Quantum free energy of scalar vibrations on the dual martini lattice with two types of bond at T = 1/8

The infinite dual martini lattice has sites A and B in each cell (r₁,r₂). With a bare letter meaning cell 0, the bonds of type 1 are the translates of A–A(1,0), A–A(0,1) and A–A(1,−1); those of type 2 are the translates of A–B, A–B(−1,0) and A–B(0,−1). Each site has one displacement u, with mass 1 and a pinning energy (1/2)u². Bonds have energy ½κ(u − u′)², with κ = 2 on type 1 and 1 on type 2. With ħ and Boltzmann's constant 1, bound W, the excess of the quantum over the classical free energy per mode.

Bounds are rounded outwards (lower ones down, upper ones up), and the gaps between them come from the printed numbers.

W is the mean of g = T ln(sinh y/y), y = 4√x, over the eigenvalues x = ω² of D, the matrix of force constants. As a sum of T ln(1 + x/ν²) over Matsubara frequencies ν, g(x) has derivatives of alternating sign. The absolute entries of D map the site weights (6, 1) to (171, 22), at most 57/2 times as much, so x ≤ 57/2, and pinning gives x ≥ 1.

Summing the squares in a row of Dᵏ gives the diagonal of D²ᵏ.
At A, D²: 16² + 6×2² + 3×1² = 283; D⁴: 283² + 6×55² + 3×16² + 6×8² + 9×4² + 6×2² = 99559; D⁶: 5236² + 6×1256² + 6×328² + 3×237² + 6×140² + 3×118² + 6×51² + 12×24² + 6×12² + 9×8² + 6×4² = 37878349.
At B, D²: 4² + 3×1² = 19; D⁴: 19² + 3×16² + 3×4² + 6×2² + 6×1² = 1207; D⁶: 3×237² + 124² + 3×118² + 6×51² + 6×14² + 6×12² + 3×8² + 12×4² + 6×2² = 243709; D⁸: 3×3672² + 3×2656² + 1207² + 6×992² + 6×492² + 3×312² + 12×124² + 6×110² + 3×48² + 6×43² + 6×32² + 6×24² + 12×12² + 6×8² + 6×4² = 71006335.

For k = 0, 1, …, the moments mₖ = ⟨xᵏ⟩ begin 1, 10, 151, 2680, 50383, 972310, 19061029, 377842006. The means of (57/2 − x)xᵏ begin 37/2, 134, 3247/2, 25997, 927211/2, 8649806. Those of (x − 1)xᵏ begin 9, 141, 2529, 47703, 921927, 18088719, and with both factors 231/2, 2979/2, 48747/2, 875217/2.

A Gauss, Radau or Lobatto rule replaces the spectrum by a few weighted nodes with the same moments up to order K, fixing none, one or both ends of x's range as nodes. The others are the roots of a polynomial that is orthogonal under the weight which vanishes at those ends. The rule integrates a Hermite interpolant of g, whose remainder has one sign, so rules with a node at 1 give lower bounds and the others upper bounds.
K = 1: Lobatto gives (37/55) g(1) + (18/55) g(57/2) ≈ 0.161 + 0.720, so W ≥ 0.881.
   Gauss gives g(10), so W ≤ 1.178.
K = 2: Radau gives (17/44) g(1) + (27/44) g(47/3) ≈ 0.093 + 0.949, so W ≥ 1.042.
   Radau gives 0.8703 g(268/37) + (204/1573) g(57/2) ≈ 0.8372 + 0.2853, so W ≤ 1.123.
K = 3: Lobatto gives 0.3197 g(1) + 0.62222 g(993/77) + (512/8811) g(57/2) ≈ 0.0767 + 0.8561 + 0.1278, so W ≥ 1.060.
   Gauss, from the roots of 17x² − 390x + 1333, gives 0.6008 g(4.179) + 0.3992 g(18.76) ≈ 0.404 + 0.688, so W ≤ 1.092.
K = 4: Radau, from the roots of 160x² − 4041x + 18349, gives 0.14508 g(1) + 0.497774 g(5.93572) + 0.357147 g(19.3205) ≈ 0.03482 + 0.42158 + 0.62599, so W ≥ 1.0823.
   Radau, from the roots of 16105x² − 351194x + 1130461, gives 0.5738 g(3.926) + 0.4142 g(17.88) + 0.01199 g(57/2) ≈ 0.3703 + 0.6934 + 0.0264, so W ≤ 1.0901.
K = 5: Lobatto, from the roots of 132562x² − 3164323x + 12833413, gives 0.10615 g(1) + 0.5082 g(5.180) + 0.380125 g(18.6910) + 0.005493 g(57/2) ≈ 0.02548 + 0.39398 + 0.65333 + 0.01208, so W ≥ 1.0848.
   Gauss, from the roots of 2099x³ − 75390x² + 758933x − 1830760, gives 0.5114 g(3.526) + 0.207634 g(12.3302) + 0.280977 g(20.0607) ≈ 0.30694 + 0.27798 + 0.50354, so W ≤ 1.0885.

Gaps are relative to the last row's midpoint, W ≈ 1.09, and some odd K are skipped.
K | W ≥ | W ≤ | gap/W
6 | 1.08734 | 1.08829 | 0.087%
7 | 1.08758 | 1.08807 | 0.045%
8 | 1.08780 | 1.08803 | 0.021%
10 | 1.087868 | 1.087925 | 0.0052%
12 | 1.087888 | 1.087903 | 0.0014%
14 | 1.0878952 | 1.0878987 | 0.00032%
16 | 1.0878962 | 1.0878974 | 0.00011%
These rules and 20 exact moments took 0.1 s. The Wigner–Kirkwood series begins 10/3 − 1208/45 + 274432/567 − 51592192/4725 ≈ −10458, with growing terms. At K = 8, knowing only x ≤ 57 gives W ≤ 1.08805, and having no ceiling W ≤ 1.08807, which multiply the gap by 1.1 and 1.2. A floor of 0 in place of 1 gives W ≥ 1.08757, which multiplies it by 2.0.

Doubling the mass of every A changes the moments to 1, 6, 89/2, 753/2, 13723/4, …, and K = 16 then gives 0.8227186 ≤ W′ ≤ 0.8227189. The reduced isotopic partition-function ratio r per A has ln r = 2(W − W′)/T, so 4.242836 ≤ ln r ≤ 4.242861, where Bigeleisen and Mayer's first-order formula gives 21.3.